Four polarized electrons on a sphere around a monopole

Four polarized electrons move on a continuous sphere of radius R = 1.5 bohr, pierced evenly by eight flux quanta (all Landau levels, no Zeeman term). In units of R and ħ²/mR², and with kinetic momenta π, H = Σ½πᵢ² + ΣV over six pairs, with V = 1.5/r along the chord r. E is the lowest level with L = 7.

Bounds are rounded outwards (lower ones down, upper ones up). Gaps come from the printed numbers.

Shells l = 4, 5, 6, 7, … have energies 2, 7, 13, 20, … This symmetry first occurs in the configuration (4)⁴, and has 1, 7, 13, 8, 10, 31, 8, … multiplets at kinetic energies 8, 13, 18, 19, 23, 24, 26, … So r ≤ 2 gives E ≥ 8 + 6 × 0.75 = 12.5.

In Legendre polynomials 1/r = ΣPₖ and r = 4/3 − (4/5)P₁ − (4/21)P₂ − (4/45)P₃ − (4/77)P₄ − … By exchange symmetry and angular momentum J, that state and the first of some other symmetries have these numbers of pairs.
pair | J | ⟨1/r⟩ = ⟨P₀⟩ + ⟨P₁⟩ + … | ⟨r⟩ | L = 7 | L = 8 | L = 5 | L = 3
(4)², antisymmetric | 1 | 1 − 19/25 + 119/275 − 49/275 + 7/143 + … = 228/425 | 3024/1615 | 1/10 | 19/30 | 8/15 | 5/6
(4)², antisymmetric | 3 | 1 − 14/25 + 334/3025 + 191/3025 − 73/1573 + … ≈ 0.57654 | 1.7568 | 628/495 | 364/495 | 322/165 | 47/33
(4)², antisymmetric | 5 | 1 − 1/5 − 133/605 + 49/605 + 581/20449 + … ≈ 0.67882 | 1.5269 | 529/234 | 337/234 | 47/39 | 13/6
(4)², antisymmetric | 7 | 1 + 8/25 − 392/3025 − 392/3025 − 784/20449 + … ≈ 1.0171 | 1.1157 | 339/143 | 1369/429 | 991/429 | 52/33
For L = 7, first order is 8 + 1.5 × (0.0536 + 0.7314 + 1.5346 + 2.4112), so E ≤ 15.097. Bazley's V ≥ Π(ΠV⁻¹Π)⁻¹Π, with Π projecting on this configuration, puts 1/⟨r⟩ for ⟨1/r⟩, giving 8 + 1.5 × (0.0534 + 0.7222 + 1.4806 + 2.1248) ≈ 14.572, but the untouched levels start at 13, so only that much is proved.

Projecting V + c on all products under a kinetic cut leaves the others above cut − 6c. For example 1/(V + 3.6) ≈ 0.204 − 0.0418P₁ − 0.0278P₂ − 0.0200P₃ − … Against Rayleigh–Ritz there, relative to the Coulomb shift 6.98:
cut | multiplets | c | lower | upper | gap | time
18 | 8 | 0.5 | 14.852 | 15.005 | 2.2% | 60 ms
24 | 39 | 1.5 | 14.932 | 14.987 | 0.79% | 0.19 s
30 | 117 | 2.5 | 14.953 | 14.981 | 0.40% | 0.56 s
37 | 261 | 3.6 | 14.962 | 14.978 | 0.23% | 2.6 s
At the last cut c = 0 would give 14.946. Altogether 14.962 ≤ E ≤ 14.978. In the trial state's main configurations, the projected (and trial) state has weight 0.982 (0.981) in (4)⁴, 0.016 (0.016) in (4)³(5) and 0.001 (0.001) in (4)²(5)², and its pairs average P₁ ≈ −0.110 (−0.111), P₂ ≈ −0.112 (−0.113) and P₃ ≈ −0.006 (−0.007).

The same method encloses those other symmetries' lowest levels.
symmetry | first in | first order | lowest level | against E
L = 8 | (4)⁴ | 8 + 1.5 × (0.3398 + 0.4240 + 0.9776 + 3.2457) ≈ 15.481 | [15.303, 15.327] | 0.325 to 0.365 above
L = 5 | (4)⁴ | 8 + 1.5 × (0.2861 + 1.1251 + 0.8181 + 2.3495) ≈ 14.868 | [14.734, 14.760] | 0.202 to 0.244 below
L = 3 | (4)⁴ | 8 + 1.5 × (0.4471 + 0.8211 + 1.4708 + 1.6027) ≈ 14.513 | [14.443, 14.464] | 0.498 to 0.535 below